Testing whether energies add for a cosh-type well on the line

A particle on the line has H = −d²/dx² + V with V = (1/4) cosh⁴x − 4 sech⁴x + 2 sech⁶x (ħ²/2m = 1). E₀ is its lowest energy. The ground state has no node, so work among even states. Put y = sech²x ∈ (0, 1], so that y′ = −2y tanh x, tanh²x = 1 − y and V = 1/(4y²) − 4y² + 2y³. Let e₁ and e₂ be the corresponding energies with V replaced by V₁ = −4y² and by V₂ = 1/(4y²) + 2y³. Prove or refute the claim E₀ ≥ e₁ + e₂.

Bounds are rounded outwards (lower ones down, upper ones up). Percentages and bounds on e₁ + e₂ come from the rounded numbers as printed.

Adding the two Hamiltonians counts the kinetic energy twice, so the claim is not automatic. For real W(x), integrating ‖ψ′ + Wψ‖² by parts gives H = A†A + U, with A = d/dx + W and U = V + W′ − W². As A†A ≥ 0, H ≥ inf U, and a number lies under U if the difference can be written with no negative term.

For V₁. With W = (a + by) tanh x, U = −a² + (a² − 2ab + a − 2b)y + (2ab − b² + 3b − 4)y² + b²y³, and inf U is largest near a = 1.40 and b = 0.639. For W = (11/8 + 11y/16) tanh x,
  W′ = 33y²/16 and W² = 121/64 − 363y²/256 − 121y³/256
  U = −121/64 − 133y²/256 + 121y³/256
  U + 2 = 7/64 − 133y²/256 + 121y³/256 = (y − 3/4)²(97/512 + 121y/256) + 23/8192 + 75y/4096 ≥ 0
so e₁ ≥ −2.

For V₂. With W = (a/y + b + ky) tanh x, U = (1/4 − a²)/y² + (a² − 2ab + 2a)/y + 2ab − 2ak − b² − a + (2ak + b² − 2bk + b − 2k)y + (2bk − k² + 3k)y² + (k² + 2)y³, and inf U is largest near a = 0.492, b = 1.08 and k = −1.26. For W = (1/(2y) + 17/16 − 5y/4) tanh x,
  W′ = 1/y − 1/2 + 57y/16 − 15y²/4 and W² = 1/(4y²) + 13/(16y) − 303/256 − 649y/256 + 135y²/32 − 25y³/16
  U = 3/(16y) + 175/256 + 1561y/256 − 255y²/32 + 57y³/16
  y(U − 959/384) = 3/16 − 1393y/768 + 1561y²/256 − 255y³/32 + 57y⁴/16 = (y − 1/4)²[(57/16)(y − 33/38)² + 79/3648] + (7/96)(y − 1/2)² ≥ 0
so e₂ ≥ 959/384 > 2.49.

For V. The state ψ = (sech x)^a has ⟨yⁿ⁺¹⟩/⟨yⁿ⟩ = 2(a + n)/(2a + 2n + 1), and kinetic energy a²/(2a + 1). So ⟨H⟩ = a²/(2a + 1) + (2a − 1)(2a − 3)/(16(a − 1)(a − 2)) − 16a(a + 1)/((2a + 1)(2a + 3)) + 16a(a + 1)(a + 2)/((2a + 1)(2a + 3)(2a + 5)), which has a minimum near a = 2.73, and a = 3 gives E₀ ≤ 9/7 + 15/32 − 64/21 + 320/231 = 227/2464 < 0.10.

So E₀ ≤ 0.10 < 0.49 ≤ e₁ + e₂, and the claim is false. Numerically (uncertified) e₁ ≈ −1.957, e₂ ≈ 2.541 and E₀ ≈ −0.079, so the sum is off by 40% of the zero-point energy (1.67).